Order of two Bloch levels at X in an orthorhombic lattice with space group Pmmn

A particle in the infinite continuum has H = −∇² + V, with

V = −0.8 C₁ − 0.8 C₂ − 0.8 C₃
C₁ = sin x sin y
C₂ = sin y sin z
C₃ = cos 2y cos z

The coordinates are the phases bᵢ·r of the cell's reciprocal basis, so ∇² = ∂x² + 0.75∂y² + 1.25∂z², with energies in units of ħ²b₁²/2m. Reciprocal vectors G = (h, j, l) have integer entries, and |G|² = h² + 0.75j² + 1.25l².

At Bloch vector k = (1/2, 0, 0), sector A is odd under (x, y, z) → (−x + π, y, z) and (x, −y + π, z). Sector B is even under (−x + π, −y + π, z) and (x, −y + π, z). Bound their lowest levels, E_A and E_B, and Δ = E_B − E_A.

Bounds are rounded outwards (lower ones down, upper ones up). Percentages, and bounds on Δ for this V, come from the printed numbers.

Term by term V ≥ −(0.8×1 + 0.8×1 + 0.8×1) = −2.4, and subdividing the cell proves V ≥ v = −1.94.

Sector A has symmetrized waves of kinetic energy 1, 2.25, 2.25, …, of which 14 are needed.

function | kinetic energy t | mean square
f₁ = cos(x/2) cos y − sin(x/2) cos y | 1 | 1/2
f₂ = cos(x/2 + z) cos y − sin(x/2 − z) cos y | 2.25 | 1/2
f₃ = sin(x/2 + z) cos y − cos(x/2 − z) cos y | 2.25 | 1/2
f₄ = cos(x/2) sin 2y − sin(x/2) sin 2y | 3.25 | 1/2
f₅ = sin(x/2 + z) sin 2y − cos(x/2 − z) sin 2y | 4.5 | 1/2
f₆ = cos(x/2 + z) sin 2y − sin(x/2 − z) sin 2y | 4.5 | 1/2
f₇ = cos(3x/2) sin 2y + sin(3x/2) sin 2y | 5.25 | 1/2
f₈ = cos(x/2 + 2z) cos y − sin(x/2 − 2z) cos y | 6 | 1/2
f₉ = sin(3x/2 + z) sin 2y + cos(3x/2 − z) sin 2y | 6.5 | 1/2
f₁₀ = cos(x/2) cos 3y − sin(x/2) cos 3y | 7 | 1/2
f₁₁ = cos(x/2 + z) cos 3y − sin(x/2 − z) cos 3y | 8.25 | 1/2
f₁₂ = sin(x/2 + z) cos 3y − cos(x/2 − z) cos 3y | 8.25 | 1/2
f₁₃ = sin(x/2 + 2z) sin 2y − cos(x/2 − 2z) sin 2y | 8.25 | 1/2
f₁₄ = cos(x/2 + 2z) cos 3y − sin(x/2 − 2z) cos 3y | 12 | 1/2

C₁f₁ = −(1/4) f₄ + (1/4) f₇
C₂f₁ = (1/4) f₅ + (1/4) f₆
C₃f₁ = (1/4) f₂ − (1/4) f₃ + (1/4) f₁₁ − (1/4) f₁₂
Vf₁ = −0.2 f₂ + 0.2 f₃ + 0.2 f₄ − 0.2 f₅ − 0.2 f₆ − 0.2 f₇ − 0.2 f₁₁ + 0.2 f₁₂
C₁f₂ = −(1/4) f₆ + (1/4) f₉
C₂f₂ = (1/4) f₄ + (1/4) f₁₃
C₃f₂ = (1/4) f₁ + (1/4) f₈ + (1/4) f₁₀ + (1/4) f₁₄
Vf₂ = −0.2 f₁ − 0.2 f₄ + 0.2 f₆ − 0.2 f₈ − 0.2 f₉ − 0.2 f₁₀ − 0.2 f₁₃ − 0.2 f₁₄

So f₁ has energy θ = 1, and squared couplings (after normalization) w₂ = 0.2² = 0.04, w₃ = 0.2² = 0.04, w₄ = 0.2² = 0.04, w₅ = 0.2² = 0.04, w₆ = 0.2² = 0.04, w₇ = 0.2² = 0.04, w₁₁ = 0.2² = 0.04 and w₁₂ = 0.2² = 0.04. Orthogonal to f₁ and f₂, H ≥ t + v ≥ 2.25 − 1.94 = 0.31. So E = 0.247 is a lower bound if the Schur complement of H − E on f₁ and f₂ is nonnegative. Each other function lowers that by at most the product of its couplings over t + v − E, which leaves 1/2 × [[a, b], [b, c]], with
a = 0.753 − 0.04/0.063 − 0.04/1.063 − 0.08/2.313 − 0.04/3.063 − 0.08/6.063 ≥ 0.0196
c = 2.003 − 0.04/1.063 − 0.04/2.313 − 0.04/3.813 − 0.04/4.313 − 0.04/4.813 − 0.04/6.063 − 0.04/9.813 ≥ 1.9093
|b| = |−0.2 + 0.04/1.063 + 0.04/2.313| ≤ 0.1451
As a > 0 and ac ≥ b², E_A ≥ 0.247. From above, f₁ + u f₂ has energy (1 − 0.4 u + 2.25 u²)/(1 + u²), and u = 0.16 gives E_A ≤ 0.969.

Sector B starts at t = 0.25, 1, 1.5, …, of which 14 are needed.

function | t | mean square
g₁ = cos(x/2) + sin(x/2) | 0.25 | 1
g₂ = cos(x/2) sin y + sin(x/2) sin y | 1 | 1/2
g₃ = cos(x/2 + z) + sin(x/2 − z) | 1.5 | 1
g₄ = sin(x/2 + z) + cos(x/2 − z) | 1.5 | 1
g₅ = cos(3x/2) − sin(3x/2) | 2.25 | 1
g₆ = sin(x/2 + z) sin y + cos(x/2 − z) sin y | 2.25 | 1/2
g₇ = cos(x/2 + z) sin y + sin(x/2 − z) sin y | 2.25 | 1/2
g₈ = cos(3x/2) sin y − sin(3x/2) sin y | 3 | 1/2
g₉ = cos(x/2) cos 2y + sin(x/2) cos 2y | 3.25 | 1/2
g₁₀ = cos(x/2 + z) cos 2y + sin(x/2 − z) cos 2y | 4.5 | 1/2
g₁₁ = sin(x/2 + z) cos 2y + cos(x/2 − z) cos 2y | 4.5 | 1/2
g₁₂ = cos(3x/2) cos 2y − sin(3x/2) cos 2y | 5.25 | 1/2
g₁₃ = sin(x/2 + z) sin 3y + cos(x/2 − z) sin 3y | 8.25 | 1/2
g₁₄ = cos(x/2 + z) sin 3y + sin(x/2 − z) sin 3y | 8.25 | 1/2

C₁g₁ = (1/2) g₂ − (1/2) g₈
C₂g₁ = (1/2) g₆ − (1/2) g₇
C₃g₁ = (1/2) g₁₀ + (1/2) g₁₁
Vg₁ = −0.4 g₂ − 0.4 g₆ + 0.4 g₇ + 0.4 g₈ − 0.4 g₁₀ − 0.4 g₁₁
C₁g₂ = (1/4) g₁ − (1/4) g₅ − (1/4) g₉ + (1/4) g₁₂
C₂g₂ = −(1/4) g₃ + (1/4) g₄ + (1/4) g₁₀ − (1/4) g₁₁
C₃g₂ = −(1/4) g₆ − (1/4) g₇ + (1/4) g₁₃ + (1/4) g₁₄
Vg₂ = −0.2 g₁ + 0.2 g₃ − 0.2 g₄ + 0.2 g₅ + 0.2 g₆ + 0.2 g₇ + 0.2 g₉ − 0.2 g₁₀ + 0.2 g₁₁ − 0.2 g₁₂ − 0.2 g₁₃ − 0.2 g₁₄

Here θ = 0.25, and w₂ = 0.4²/2 = 0.08, w₆ = 0.4²/2 = 0.08, w₇ = 0.4²/2 = 0.08, w₈ = 0.4²/2 = 0.08, w₁₀ = 0.4²/2 = 0.08 and w₁₁ = 0.4²/2 = 0.08. Keeping g₁ and g₂, with E = −0.58 below 1.5 − 1.94:
a = 0.83 − 0.16/0.89 − 0.08/1.64 − 0.16/3.14 ≥ 0.55
c = 0.79 − 0.08/0.14 − 0.08/0.89 − 0.02/1.89 − 0.04/3.14 − 0.02/3.89 − 0.04/6.89 ≥ 0.094
b = −0.2
As a > 0 and ac ≥ b², E_B ≥ −0.58. From above, g₁ + u g₂ has energy (0.25 − 0.4 u + 0.5 u²)/(1 + 0.5 u²), and u = 0.47 gives E_B ≤ 0.16.

So far −1.549 ≤ Δ ≤ −0.087, which already puts B lower. Now let P project on a sector's n functions of least kinetic energy, listed above or not. Ritz's upper bound ignores the rest. Schur's lower bound keeps the couplings to them, but lowers V to −1.94 among them. Aronszajn's lowers W = V + 1.94 ≥ 0 to WP(PWP)⁻¹PW, and also bounds the second level, which Temple's inequality needs.

sector | n | Ritz (upper) | Schur | Aronszajn | Temple | (upper − best lower)/splitting | time
A | 1 | 1.00 | 0.19 | 0.24 | no bound | 85% | 4 ms
A | 3 | 0.94 | 0.77 | 0.79 | −1.06 | 17% | 4 ms
A | 7 | 0.922 | 0.842 | 0.847 | 0.743 | 8.4% | 4 ms
A | 16 | 0.891 | 0.875 | 0.875 | 0.823 | 1.8% | 5 ms
A | 36 | 0.87944 | 0.87925 | 0.87925 | 0.87763 | 0.021% | 8 ms
A | 80 | 0.8792839 | 0.8792806 | 0.8792807 | 0.8792297 | 0.00036% | 19 ms
B | 1 | 0.25 | −1.02 | −0.97 | no bound | 136% | 5 ms
B | 4 | 0.15 | −0.29 | −0.22 | −9.77 | 41% | 5 ms
B | 9 | 0.030 | −0.045 | −0.040 | −0.268 | 7.8% | 5 ms
B | 20 | −0.0114 | −0.0166 | −0.0164 | −0.0538 | 0.56% | 6 ms
B | 45 | −0.01504 | −0.01550 | −0.01549 | −0.02131 | 0.050% | 11 ms
B | 100 | −0.0154227 | −0.0154264 | −0.0154264 | −0.0155143 | 0.00041% | 22 ms

Hence −0.8947103 ≤ Δ ≤ −0.8947034, and B is lower. Among all the levels at this k (uncertified), E_A is shared by bands 5 and 6 and E_B is shared by bands 1 and 2.

First-order perturbation theory gives Δ = −0.75. Second order gives 1 − 0.08/1.25 − 0.04/2.25 − 0.08/3.5 − 0.04/4.25 − 0.08/7.25 ≈ 0.8749 for A, which is provably too low, by about 0.49% of |Δ|. For B it gives 0.25 − 0.08/0.75 − 0.16/2 − 0.08/2.75 − 0.16/4.25 ≈ −0.0034, which is provably too high, by about 1.3% of |Δ|.

With λV in place of V, the two unrounded second-order sums predict Δ ≈ −0.75 − 0.1283 λ².

λ | predicted | certified Δ
−1 | −0.878 | [−0.895, −0.894]
0.25 | −0.758 | [−0.759, −0.758]
0.5 | −0.782 | [−0.784, −0.783]
1 | −0.878 | [−0.895, −0.894]
2 | −1.26 | [−1.35, −1.34]
4 | −2.80 | [−2.56, −2.55]